The 3pσ level of NeLi¹²⁺ at R = 0.4 bohr

An electron in ℝ³ has H = −½Δ − 10/r_A − 3/r_B in atomic units, with A and B fixed 0.4 apart. In ξ = (r_A+r_B)/0.4 and η = (r_B−r_A)/0.4, 3pσ has axial angular momentum m = 0, one node in ξ and one node in η. We enclose the 3pσ eigenvalue E.

Bounds are rounded outwards (lower ones down, upper ones up). Gaps and percentages come from the printed numbers, unless stated otherwise.

At R = 0 the level is the 3p state of charge 13, at −169/18. 2sσ and 3pσ never cross, so at large R they end at −25/2 (n = 2 on A) and −50/9 (n = 3 on A), 3pσ with parabolic numbers n₁ = 1, n₂ = 1.

With E = −(25/2)p², 2r_Ar_B(H−E) splits into
X = −∂(ξ²−1)∂ + p²(ξ²−1) − 5.2ξ on ξ > 1 and Y = −∂(1−η²)∂ + p²(1−η²) − 2.8η on |η| < 1.
Let α be X's second eigenvalue, and β Y's second. Both grow with p, and they cancel at the p of 3pσ. So any p and λ with α ≥ λ ≥ −β prove E ≥ −(25/2)p², and the reverse inequalities prove the reverse.

For a lower bound take p = 0.89 and λ = −2.85, and put ν = 5.2/2p = 260/89 and x = 1.78(ξ−1). Expand in Laguerre functions, f = e^(−x/2) Σ cₖLₖ(x). X is the diagonal 3.56(k+1/2) − ν(ν−1) − 5.2, plus D†D with D = x d/dx + x/2 − 171/89. D†D is a sum of squares that link neighbouring k. Dropping the squares that reach k ≥ 3 can only lower X + 2.85. It leaves a diagonal tail ≥ 4.49 and this form, exact in the proof and rounded here:
−6.183c₀² − 2.623c₁² + 0.9371c₂² + (1.921c₀ + c₁)² + (0.9213c₁ + 2c₂)².
Gaussian elimination, here and below on the exact form, gives the pivots −2.49 (c₀), 0.708 (c₁), 0.139 (c₂). Each negative one counts an eigenvalue under λ, and with one negative pivot, α ≥ −2.85.

On series Σ (2l+1)uₗPₗ(η) of Legendre polynomials, Y − 2.85 has the form Σ [(2l+1)(l²+l−5.65)uₗ² + 2.8(l+1)(uₗ−uₗ₊₁)² + 0.7921(l+1)(l+2)(uₗ−uₗ₊₂)²/(2l+3)]. Dropping the squares that reach l ≥ 5 leaves a tail ≥ 24.35 and this symmetric 5×5 band matrix:
l | diagonal | to l+1 | to l+2 | pivot
0 | −2.322 | −2.8 | −0.5281 | −2.32
1 | −1.599 | −5.6 | −0.9505 | 1.78
2 | 17.64 | −8.4 | −1.358 | 3.89
3 | 65.00 | −11.2 | – | 33.1
4 | 141.7 | – | – | 134
With one negative pivot, β ≥ 2.85 and E ≥ −(25/2)(0.89)² ≥ −9.91.

For an upper bound keep every square, but set the coefficients with k ≥ 3 or l ≥ 5 to zero, which can only raise α and β. At p = 0.885, λ = −2.9 and ν = 520/177, X + 2.9 gives
−6.223c₀² − 2.683c₁² + 0.8569c₂² + (1.938c₀ + c₁)² + (0.9379c₁ + 2c₂)² + (−0.06215c₂)²,
with pivots −2.47 (c₀), 0.718 (c₁), −0.0386 (c₂), so α < −2.9. Y − 2.9 gives Σ [(2l+1)(l²+l−5.7)uₗ² + 2.8(l+1)(uₗ−uₗ₊₁)² + 0.783225(l+1)(l+2)(uₗ−uₗ₊₂)²/(2l+3)]:
l | diagonal | to l+1 | to l+2 | pivot
0 | −2.378 | −2.8 | −0.5222 | −2.38
1 | −1.760 | −5.6 | −0.9399 | 1.54
2 | 17.36 | −8.4 | −1.343 | 1.31
3 | 66.38 | −11.2 | – | −34.2
4 | 157.4 | – | – | 171
With 2 negative pivots, β < 2.9 and E < −9.79.

Keeping N Laguerre and L Legendre terms, and tuning p, gives these bounds on E. The spreads are the distances between the two bounds on α, and on β, at the true p.
N | L | α spread | β spread | lower | upper | gap/(−E) | time
0 | 0 | – | – | −21.8 | none | – | 5 ms
3 | 3 | 0.0004 | 0.4 | −10.45 | −9.75 | 7.1% | 6 ms
3 | 5 | 0.0004 | 0.001 | −9.8196 | −9.8171 | 0.025% | 6 ms
4 | 7 | 2×10⁻⁵ | 2×10⁻⁷ | −9.817529 | −9.817497 | 0.00033% | 6 ms
5 | 7 | 2×10⁻⁶ | 2×10⁻⁷ | −9.8175175 | −9.8175140 | 3.6×10⁻⁵% | 7 ms
6 | 7 | 3×10⁻⁷ | 2×10⁻⁷ | −9.81751636 | −9.81751558 | 7.9×10⁻⁶% | 7 ms
The first row, with no squares, solves 6p + 2.6/p − 6.76/p² = 6. With long cuts but one whole group of squares omitted, the bound is −16.7 without 2.8(1−η) (70% too low), −13.1 without D†D (33% too low) and −10.60 without p²(1−η²) (8.0% too low).

Uncertified, the eigenfunctions of X and Y for 3pσ have ⟨ξ⟩ = 2.380, ⟨ξ²⟩ = 8.358, ⟨η⟩ = −0.229 and ⟨η²⟩ = 0.435. So ⟨1/r_A⟩ = 5(2.380 − 0.229)/(8.358 − 0.435) = 1.36, ⟨1/r_B⟩ = 5(2.380 + 0.229)/(8.358 − 0.435) = 1.65. Their unrounded values give ⟨−½Δ⟩ = 8.70 and, by the virial theorem, dE/dR = 2.8.

Going through the united atom's n = 3 shell, cuts that reach a gap of 0.01% before rounding give:
level | ξ, η nodes | p | N | L | E
3sσ | 2, 0 | 0.80 | 5 | 5 | [−7.9517, −7.9509]
3pσ | 1, 1 | 0.89 | 3 | 6 | [−9.8178, −9.8171]
3pπ | 1, 0 | 0.83 | 4 | 5 | [−8.5187, −8.5180]
3dσ | 0, 2 | 0.90 | 3 | 6 | [−10.152, −10.150]
3dπ | 0, 1 | 0.87 | 4 | 5 | [−9.5318, −9.5312]
3dδ | 0, 0 | 0.85 | 3 | 4 | [−8.9479, −8.9476]
This proves 3dσ < 3pσ < 3dπ < 3dδ < 3pπ < 3sσ.